The ²H terms of g⁷ with Coulomb repulsion in a trap: a test of Hund's first rule by pair counting

Seven electrons occupy the 18 states of one l = 4 shell, without spin–orbit coupling. With n_λ the number of pairs of orbital angular momentum λ,
H = 100 n₀ + 37 n₁ + 25 n₂ − 2 n₃ − 5 n₄ − 21 n₅ − 14 n₆ − 21 n₇ + 26 n₈,
scaled and rounded from Coulomb repulsion between nodeless oscillator orbitals, less its monopole part. Bound E, the lowest of the 39 ²H terms, and compare it with the term that Hund's rules pick.

Bounds are rounded outwards (lower ones down, upper ones up), the certificate's collected terms down, and the distance to Hund's term up. Gaps and percentages come from the printed numbers.

Hund's term ⁸K occurs once and contains the determinant with m = 4, 3, 2, 1, 0, −1, −2 up. That has n₁ = 5/3, n₃ = 35/9, n₅ = 55/9 and n₇ = 28/3, so E(⁸K) ≈ −270.44.

Minimizing ⟨H⟩ over mean n_λ ≥ 0, under conditions that every state obeys, bounds E from below. Of the 21 pairs, spin 1/2 makes Y = n₁ + n₃ + n₅ + n₇ = S(S + 1)/2 + 3·7·5/8 = 27/2 triplets. L = 5 fixes X = 2 n₁ + 6 n₂ + 12 n₃ + 20 n₄ + 30 n₅ + 42 n₆ + 56 n₇ + 72 n₈ at 30 + 7·5·20 = 730. So E ≥ −388.5, at n₅ = 341/26, n₆ = 15/2 and n₇ = 5/13. The squares of the charge and spin multipoles of rank k ≤ 8 can't be negative: G_k = 7 + 2 Σ R_k n_λ ≥ 0 and G′_k = 21 + 2 (Σ_(λ odd) − 3 Σ_(λ even)) R_k n_λ ≥ 0, with the 6j symbol R_k = 9(−1)^λ{4 4 λ; 4 4 k}. With v particles unpaired (the seniority), the quasi-spin Casimir gives n₀ = (7 − v)(13 − v)/36. The levels divide into 3 with v = 3, 11 with v = 5 and 25 with v = 7, so n₀ ≤ 10/9.

Each step imposes the violated condition that raises the bound most. Bounds come from the unrounded minima.
1. G₂ = 7 + (1540 n₀ + 1309 n₁ + 883 n₂ + 334 n₃ − 230 n₄ − 665 n₅ − 791 n₆ − 392 n₇ + 784 n₈)/770 is −12.2 there. Imposing G₂ ≥ 0 gives E ≥ −265.5, at n₃ ≈ 2.925, n₄ = 15/2, n₅ ≈ 1.819 and n₇ ≈ 8.756. In its place, G′₅ (which was −5.8) would give −376.7 and G₆ (which was −0.94) would give −379.4.
2. G₄ = 7 + (2002 n₀ + 1001 n₁ − 299 n₂ − 949 n₃ − 467 n₄ + 581 n₅ + 721 n₆ − 784 n₇ + 196 n₈)/1001 is −5.07 there. Imposing G₄ ≥ 0 gives E ≥ −241.2, at n₂ ≈ 2.47, n₃ ≈ 0.308, n₄ ≈ 5.03, n₅ ≈ 4.92 and n₇ ≈ 8.27. In its place, G′₃ (which was −6.6) would give −259.8 and G′₇ (which was −0.42) would give −264.4.
Now all 16 hold. For a certificate, subtract the conditions with rounded multipliers, collect terms, and give all 21 pairs the lowest coefficient:
H ≥ H − 20 G₂ − 4.8 G₄ + 9.5 (Y − 27/2) + 0.021 (X − 730)
≥ −317.180 + 50.400 n₀ + 7.742 n₁ + 3.624 n₂ + 3.627 n₃ + 3.633 n₄ + 3.616 n₅ + 3.970 n₆ + 3.617 n₇ + 6.208 n₈
≥ −317.180 + 21·3.616 ≥ −241.3. The unrounded certificate, which isn't printed, proves the stronger −241.2.

The best ²H vector in 511 determinants, with n_λ ≈ 0.15, 0.92, 1.18, 2.52, 2.27, 4.06, 3.13, 6.01, 0.78, gives E ≤ −173.1. Its excess of 68.2 over −241.3 comes from the certificate's terms (multiplier times value in the unrounded state), led by 20·1.63 for G₂ (48%), 4.8·4.48 for G₄ (32%), 46.784·0.149 for n₀ (10%), 4.126·0.918 for n₁ (6%) and 2.592·0.775 for n₈ (3%). The linear program (3 ms) leaves a gap of 70% of 97.4, that vector's distance to ⁸K. For O cubic in the fermion operators, O†O + OO† ≥ 0 has no three-body part. These T1 and T2 conditions (0.1 s) raise the bound to −213.7 (gap 42%).
So 56.7 ≤ E − E(⁸K) ≤ 97.4, with the lower bound from the run with T1 and T2, whose own certificate isn't printed. The ²H terms obey Hund's first rule, as is proved from step 1 on.

Lower and upper bounds on the lowest term of each of these types, measured from ⁸K:
term | how many | linear program | + T1, T2 | at most
²P | 15 | 29.8 | 65.7 | 85.4
²D | 24 | 29.7 | 63.3 | 85.7
²F | 31 | 29.6 | 60.9 | 89.8
²G | 37 | 29.4 | 58.7 | 87.4
²H | 39 | 29.2 | 56.7 | 97.4
²I | 40 | 29.0 | 55.7 | 91.7
²K | 39 | 28.8 | 55.8 | 92.7
²L | 36 | 28.6 | 56.2 | 89.2
²M | 32 | 28.4 | 56.6 | 94.2